Three-photon Rabi model with a Kerr term: can a converged truncation be trusted?

A doublet (σz = ±1, σ₊ = σ₋† = |↑⟩⟨↓|) couples to an untruncated oscillator a. In units of a's quantum,
H = a†a + 1.5σz + 0.0075a†²a² + 0.1(a³ + a†³)(σ₊ + σ₋).
Among the states that H connects to |2,↓⟩ (two quanta), the lowest level seems to settle when a few are kept. Is that plateau the sector's ground energy?

Bounds are rounded outwards (lower ones down, upper ones up). Gaps and percentages come from the printed numbers.

a³σ₊ annihilates |2,↓⟩, and a†³σ₊ and a†³σ₋ alternately generate |2,↓⟩, |5,↑⟩, |8,↓⟩, |11,↑⟩, |14,↓⟩, …. In this chain d(n) = ⟨n|H|n⟩ and β(n) = ⟨n−1|H|n⟩², counting sites from 0.
|6j+2,↓⟩: d(2j) = (6j+2) − 1.5 + 0.0075(6j+2)(6j+1) = 0.27j² + 6.135j + 0.515, β(2j) = 0.01(6j+2)(6j+1)(6j).
|6j+5,↑⟩: d(2j+1) = (6j+5) + 1.5 + 0.0075(6j+5)(6j+4) = 0.27j² + 6.405j + 6.65, β(2j+1) = 0.01(6j+5)(6j+4)(6j+3).
Thus d = 0.515, 6.65, 6.92, 13.325, 13.865, 20.54, 21.35, 28.295, … and β = 0, 0.6, 3.36, 9.9, 21.84, 40.8, 68.4, 106.26, ….

Cut after sites 1, 2, 3, 4, 6 and 8, the chain gives the upper bounds 0.4187118, 0.4101725, 0.4089214, 0.4087109, 0.4086550 and 0.4086507.

Further along, a flat wave of alternating sign has about this energy:
n | (d(n) + d(n+1))/2 | β(n+1) | β(n+2) | mean d minus both √β
2 | 10.1225 | 9.9 | 21.84 | 2.30
4 | 17.2025 | 40.8 | 68.4 | 2.54
10 | 41.6825 | 392.7 | 506.16 | −0.632
20 | 93.2825 | 2620.8 | 3006.96 | −12.7
40 | 236.9825 | 19065 | 20482.56 | −44.2
100 | 992.0825 | 280941.6 | 289341.36 | −75.9
200 | 3330.5825 | 2203482.6 | 2236479.36 | 351
400 | 12057.5825 | 17453364.6 | 17584155.36 | 3687

For any weight q > 0, a link can lower the energy by at most qψ(n)² + (β/q)ψ(n−1)², by a completed square. So H ≥ diag R, with R(n) = d(n) − q(n) − β(n+1)/q(n+1) and q(0) = 0. The weights q(2j) = 0.00625(6j+2)(6j+1) and q(2j+1) = 0.00625(6j+5)(6j+4) give, for n ≥ 1,
R(2j) = 0.27j² + 6.135j + 0.515 − 0.00625(6j+2)(6j+1) − 1.6(6j+3) = 0.045j² − 3.5775j − 4.2975,
R(2j+1) = 0.27j² + 6.405j + 6.65 − 0.00625(6j+5)(6j+4) − 1.6(6j+6) = 0.045j² − 3.5325j − 3.075.
So the lowest energy is E ≥ R(80) = −75.3975.

Now keep up to 121 sites exact. Positive Schur pivots on those sites prove each lower bound. With S = d(0) − E ≈ 73.5:
last site kept | lower (pivots) | upper (chain cut there) | gap/S | time
15 | −75.4 (tail) | 0.5 | 1.0 | 5 ms
29 | −75.4 (tail) | −10.3 | 0.89 | 6 ms
48 | −75.4 (tail) | −35.3 | 0.55 | 10 ms
70 | −75.4 (tail) | −59.4 | 0.22 | 10 ms
94 | −73.28 | −71.74 | 0.021 | 20 ms
120 | −72.94243 | −72.94185 | 7.9e-6 | 20 ms
(tail): set by the least R further out.

So the plateau is misleading: E lies at least 73.35 below 0.4086507. The last trial state peaks on site 82, |248,↓⟩, with ⟨a†a⟩ ≈ 248 and ⟨σz⟩ ≈ −0.002, where the chain cut after site 8 has ⟨a†a⟩ ≈ 2.07 and ⟨σz⟩ ≈ −0.963 (uncertified). The first bound is short by 3.3% of S.